Cutting a 16-site piece of the square lattice into fragments: lower bounds in the Hubbard model

The sites, with one orbital each, lie on a square grid:

         1   2
 3   4   5   6
 7       8   9  10  11
12  13  14      15  16

The 19 nearest-neighbour bonds are 1–2, 3–4–5–6, 8–9–10–11, 12–13–14, 15–16, 1–5, 2–6, 3–7, 5–8, 6–9, 7–12, 8–14, 10–15 and 11–16. The Hamiltonian is H = −t Σ hᵢⱼ + U Σ nᵢ↑nᵢ↓, where hᵢⱼ = Σσ (c†ᵢσ cⱼσ + h.c.) hops along a bond. Here t = 1 and U = 2, so energies are in units of t.

We bound E₀, the lowest energy of this finite lattice model with 15 electrons, using interacting pieces of at most six sites.

Bounds are rounded outwards (lower ones down, upper ones up, after a tiny safety margin that can shift even round values), unless marked “about”. Gaps and percentages come from the printed numbers.

From above, the best determinant found gives −13.722 and a matrix-product state of bond dimension 200 gives E₀ ≤ −14.519, with a hopping energy of −19.0. For a lower bound, put xᵢ = nᵢ − 1 and qᵢ = xᵢ²/2. Since Σxᵢ = −1, the on-site terms equal 2Σqᵢ − 1, and any multiple μ(Σxᵢ + 1) can be subtracted. If H is cut into pieces, E₀ is at least the sum of their lowest eigenvalues, each taken over all electron numbers N and spins S (Anderson's bound).

Start with the bonds. Each term is shared equally among those of the 19 pieces that contain it. Here μ = −2.4, which leaves a constant of 1.4. Like pieces share a row.

piece | how many | N, S | energy ≥
−h₁₂ + q₁ + q₂ + 1.2(x₁ + x₂) | 8 | 1, 1/2 | −1.701
−h₁₅ + q₁ + 0.5q₅ + 1.2x₁ + 0.6x₅ | 2 | 2, 0 | −1.721
−h₂₆ + q₂ + (2/3)q₆ + 1.2x₂ + 0.8x₆ | 4 | 2, 0 | −1.653
−h₅₆ + 0.5q₅ + (2/3)q₆ + 0.6x₅ + 0.8x₆ | 2 | 2, 0 | −1.737
−h₆₉ + (2/3)(q₆ + q₉) + 0.8(x₆ + x₉) | 3 | 2, 0 | −1.695

So E₀ ≥ 1.4 − 8×1.701 − 2×1.721 − 4×1.653 − 2×1.737 − 3×1.695 = −30.821. The pieces' ground states disagree: ⟨q₂⟩ is 0.206 in {2, 6} but 0.250 in {1, 2} (the symmetry-averaged trial state has 0.167). Moving a little of a term to the piece where it contributes the higher energy raises the sum.

The next table tunes the shares, then adds a free-electron piece that spans the whole graph (its minimum is −Σ|one-electron levels|), and then lets overlapping pieces trade terms Sᵢ·Sⱼ, xᵢxⱼ and longer hops that cancel in the sum. Each entry has its own tuned μ. A linking piece is a bond that those rings miss, with its neighbours if that makes at most six.

pieces | how many | sites in each | equal | tuned | free piece | trades | gap/hopping energy | seconds
bonds | 19 | 2 | −29.93 | −29.73 | −18.78 | −18.78 | 22% | 1.4
stars (a site and its neighbours) | 16 | 3–5 | −19.55 | −18.42 | −17.20 | −16.99 | 13% | 3.5
connected triples | 29 | 3 | −21.74 | −20.95 | −17.56 | −17.37 | 15% | 5.5
squares with linking pieces | 11 | 4–6 | −18.08 | −16.67 | −16.33 | −15.83 | 6.9% | 12
connected sets of four | 45 | 4 | −21.49 | −16.90 | −16.45 | −16.07 | 8.2% | 43
fused squares (joined in pairs where they share a bond) with linking pieces | 10 | 4–6 | −17.94 | −16.55 | −16.23 | −15.70 | 6.2% | 15

For the fused squares with linking pieces, the three steps remove 41%, 9% and 15% of the equal shares' gap. Without the free piece, the tuned bonds and connected triples do worse than simply dropping U, which gives about −20.04.

Here is a whole certificate on the fused squares with linking pieces, with the shares from the column “tuned” rounded. Here μ = −0.45, which leaves a constant of −0.55. A piece's slack is its mean in the trial state less its bound.

piece | copies | N, S | energy ≥ | slack
−(h₁₂ + h₂₆) − 0.55h₁₅ − 0.65h₅₆ − 0.1h₅₈ − 0.35h₆₉ − 0.15h₈₉ + 2(q₁ + q₂) + 0.1q₅ + 1.8q₆ + 0.2(q₈ + q₉) + 0.45(x₁ + x₂) + 0.4x₆ + 0.05x₈ + 0.15x₉ | 1 | 4, 0 | −2.805 | 0.228
−0.45h₁₅ − 0.15h₃₄ − 0.75h₄₅ − 0.35h₅₆ − 0.5h₅₈ + 0.85q₄ + 1.75q₅ + 0.05x₃ + 0.15x₄ + 0.35x₅ | 1 | tie, 4 to 8 electrons | −1.802 | 0.313
−0.55h₃₄ − 0.3h₃₇ − 0.25h₄₅ + 1.05q₃ + 0.95q₄ + 0.1q₅ + 0.2q₇ + 0.15(x₃ + x₄) + 0.1(x₅ + x₇) | 1 | 4, 0 | −1.062 | 0.172
−0.3h₃₄ − 0.55h₃₇ − 0.25h₇,₁₂ + 0.9(q₃ + q₇) + 0.2q₄ + 0.15q₁₂ + 0.15(x₃ + x₄ + x₇ + x₁₂) | 1 | 3, 1/2 | −1.115 | 0.170
−0.15h₃₇ − 0.45h₇,₁₂ − 0.25h₁₂,₁₃ + 0.05q₃ + 0.7q₇ + 0.8q₁₂ + 0.15q₁₃ + 0.1(x₃ + x₇ + x₁₂ + x₁₃) | 1 | 3, 1/2 | −0.864 | 0.151
−0.4h₅₈ − 0.35h₈₉ − 0.6h₈,₁₄ − 0.15h₁₃,₁₄ + 0.05(q₅ + q₉ + q₁₃) + 1.6q₈ + 0.7q₁₄ + 0.25x₈ + 0.05x₁₃ + 0.15x₁₄ | 1 | 5, 1/2 | −1.303 | 0.260
−0.65h₆₉ − 0.5h₈₉ − h₉,₁₀ − 0.2(h₁₀,₁₁ + h₁₀,₁₅) + 0.2(q₆ + q₁₁ + q₁₅) + 1.75q₉ + 1.8q₁₀ + 0.05(x₆ + x₁₁ + x₁₅) + 0.3(x₉ + x₁₀) | 1 | 6, 0 | −2.137 | 0.382
−0.3h₇,₁₂ − 0.45h₁₂,₁₃ − 0.2h₁₃,₁₄ + 0.2q₇ + 0.9q₁₂ + 0.7q₁₃ + 0.1q₁₄ + 0.1(x₇ + x₁₂ + x₁₄) + 0.15x₁₃ | 1 | 4, 0 | −0.936 | 0.133
−0.4h₈,₁₄ − 0.3h₁₂,₁₃ − 0.65h₁₃,₁₄ + 0.2q₈ + 0.15q₁₂ + 1.1q₁₃ + 1.2q₁₄ + 0.15(x₈ + x₁₃) + 0.1x₁₂ + 0.2x₁₄ | 1 | 4, 0 | −1.338 | 0.206
−0.8(h₁₀,₁₁ + h₁₀,₁₅) − (h₁₁,₁₆ + h₁₅,₁₆) + 0.2q₁₀ + 1.8(q₁₁ + q₁₅) + 2q₁₆ + 0.15x₁₀ + 0.4(x₁₁ + x₁₅) + 0.45x₁₆ | 1 | 4, 0 | −2.722 | 0.100

So E₀ ≥ −0.55 − 2.805 − 1.802 − 1.062 − 1.115 − 0.864 − 1.303 − 2.137 − 0.936 − 1.338 − 2.722 = −16.634. The slacks add up to 2.115, which is this certificate's gap, and 18% of that lies in the piece on {6, 8, 9, 10, 11, 15}. The best entry in the table of all the cuts gives −15.70 ≤ E₀ ≤ −14.519.